A moment bootstrap for the periodic Anderson model on the honeycomb lattice at n = 5/4

Spin-½ electrons move on an infinite two-dimensional lattice with sites A and B in each cell. Each site i also has a second orbital, labelled i′. Each cell's bonds, with the far end's cell offset in brackets, are A–B, B–A(1,0), B–A(0,1). Each site has three bonds.

  H = −Σ_bonds t T_ij + Σ_sites [U₂ d_i′ + ε′ n_i′ − v T_ii′],

with T_ij = Σ_σ (c†_iσ c_jσ + h.c.), n_i = n_i↑ + n_i↓ and d_i = n_i↑ n_i↓. Here t = 1, U₂ = 4, ε′ = −2 and v = 0.75. There are n = 5/4 electrons per site, or 5/2 per cell, and e is the ground-state energy per site. Which families of operators raise the lower bound on e most?

Bounds on e are rounded outwards (lower ones down, upper ones up). Gaps and percentages come from the rounded bounds.

For any operators O_a, the matrix ⟨O_a† O_b⟩ is positive semidefinite. The expectation values (moments) of a ground state averaged over the symmetries of H obey this. So the least energy of all symmetric moments that do, and that have the given density, is a lower bound, which a sum of squares certifies. Sites are named by position, so B10 is site B of cell (1,0). The equations of motion
  [c↑(A11), H] = −[c↑(B01) + c↑(B10) + c↑(B11)] − 0.75 c↑(A11′),
  [c↑(A00′), H] = −0.75 c↑(A00) − 2 c↑(A00′) + 4 n↓(A00′) c↑(A00′)
suggest which O to try.

Positive density matrices on single bonds, kept throughout, give e ≥ −3.8745. At that optimum the amplitudes g = ⟨c†_i↑ c_j↑⟩ around the unprimed orbital of a site, with j = i′ included, have Σg² = 3 × 0.412² + 0.197² ≈ 0.548, above Pauli's limit ⟨n↑⟩(1 − ⟨n↑⟩) = 0.417 × 0.583 ≈ 0.243. Operators are taken from windows: those of radius 0 and 1, counted in bonds, around the sites A00 B00 hold 2 and 6 sites. Taking as O every c_i and c†_i in the largest window gives −3.2120. That optimum has Σg² = 3 × 0.161² + 0.213² ≈ 0.123. The orbital is empty, spin up, spin down or doubly occupied with probabilities 0.605, 0.173, 0.173 and 0.049, for which Cauchy–Schwarz allows 0.173(√0.605 + √0.049)² ≈ 0.173. Adding all on-site c†cc gives −3.1252.

Upper bounds come from trial states. Uncorrelated sites, filled at random so as to minimize just the on-site terms, have energy about −2.3882. A Hartree–Fock state (local spins up to 0.38 per orbital, a net spin of 0.37 per site) gives e ≤ −2.9859. Separate strips holding 5/6 of the bonds, in matrix-product states of bond dimension 50, give e ≤ −2.9311. A gap is the distance from a lower bound to −2.9859, relative to the energy −2.3882 + 2.9859 = 0.5977 gained over the uncorrelated sites.

Each round now tries every remaining family and keeps the best. One-site operators fill the window of radius 1, and the others that of radius 0, which has 1 bond. Here a pair i, j is a bond; ñ_i = n_i − 1; b_iσ = (2n_i,−σ − 1)c_iσ; S is the spin. Adjoints and all spin components are included, and an index may be primed. A ground state also has ⟨[H, O]⟩ = 0, which is tried for number-conserving O of low degree whose equation needs no new moments. Each entry is the rise of the rounded lower bound, in percent of the distance 0.1393 from −3.1252 to the upper bound, and 0 stands for anything under 0.05.
family | new moments at first | round 1 | round 2 | round 3 | round 4
{n_i, n_i², S_i S_i′, c†_i c_i′, S_i, c†_i c_j} | 144 | 0 | 0 | 0 | 0
{c_i c_i, c_i c_j} | 37 | 0 | 0 | 0 | 0
ñ_i c_j | 78 | 0.1 | 0.1 | 0.2 | 0.1
S_i c_j | 94 | 1.0 | kept | kept | kept
c†_i c_j c_j | 78 | 0.1 | 0.1 | 0.1 | 0.1
S_i S_j | 0 | 0 | 0 | 0 | 0
ñ_i ñ_j | 0 | 0 | 0 | 0 | 0
S_i b_j | 94 | 0.2 | 0.3 | 0.4 | kept
ñ_i b_j | 78 | 0.1 | 0.1 | 0.1 | 0.1
⟨[H, O]⟩ = 0 | 0 | 1.0 | 0.9 | kept | kept

In the ladder each row adds to those above it. The last columns are some uncertified means at one optimum. Sums and limits use their unrounded values.
added | moments | largest matrix | seconds for this solve alone | lower bound | gap | d_i′ | n_i′ | T_ii′ | T_ij | Σg² | its Cauchy–Schwarz limit
bonds only | 512 | 36 | 0.5 | −3.8745 | 149% | 0.004 | 0.415 | 0.787 | 1.647 | 0.548 | 0.243
c_i | 521 | 36 | 0.7 | −3.2120 | 38% | 0.001 | 0.806 | 0.853 | 0.643 | 0.123 | 0.173
on-site c†cc | 686 | 60 | 2 | −3.1252 | 23% | 0.005 | 0.813 | 0.734 | 0.647 | 0.112 | 0.171
S_i c_j | 780 | 68 | 2 | −3.1238 | 23% | 0.005 | 0.819 | 0.724 | 0.642 | 0.110 | 0.169
⟨[H, O]⟩ = 0 | 780 | 68 | 2 | −3.1226 | 23% | 0.005 | 0.822 | 0.731 | 0.634 | 0.109 | 0.168
S_i b_j | 866 | 76 | 2 | −3.1220 | 23% | 0.005 | 0.822 | 0.728 | 0.634 | 0.109 | 0.168
ñ_i c_j | 944 | 84 | 3 | −3.1218 | 23% | 0.005 | 0.823 | 0.727 | 0.634 | 0.108 | 0.168
all the others at once | 1307 | 100 | 4 | −3.1217 | 23% | 0.005 | 0.823 | 0.726 | 0.634 | 0.108 | 0.168
A spin with three neighbours has Σ_j S_i·S_j ≥ −1.25. In the row 'bonds only', the unprimed orbital of a site holds a spin with probability 0.491, which allows −0.614, yet the sum is −0.751. The later rows respect this to 0.01 on that orbital.

From the bound −3.1218 after round 4, leaving out c_i costs 0.4034; on-site c†cc costs 0.0528; ⟨[H, O]⟩ = 0 costs 0.0014; S_i c_j costs 0.0013; S_i b_j costs 0.0005; ñ_i c_j costs 0.0002.

The gap 0.1358 of the best bound splits among the terms of H by the difference of their uncertified means:
term | coefficient per site | mean in the bound | in the best trial state | part of the gap
d_i′ | 4 | 0.0050 | 0.0091 | 0.0164
n_i′ | −2 | 0.8235 | 0.7896 | 0.0678
T_ii′ | −0.75 | 0.7258 | 0.7522 | −0.0198
T_ij | −1.5 | 0.6335 | 0.5859 | 0.0714

Result: −3.1217 ≤ e ≤ −2.9859, a gap of 23%.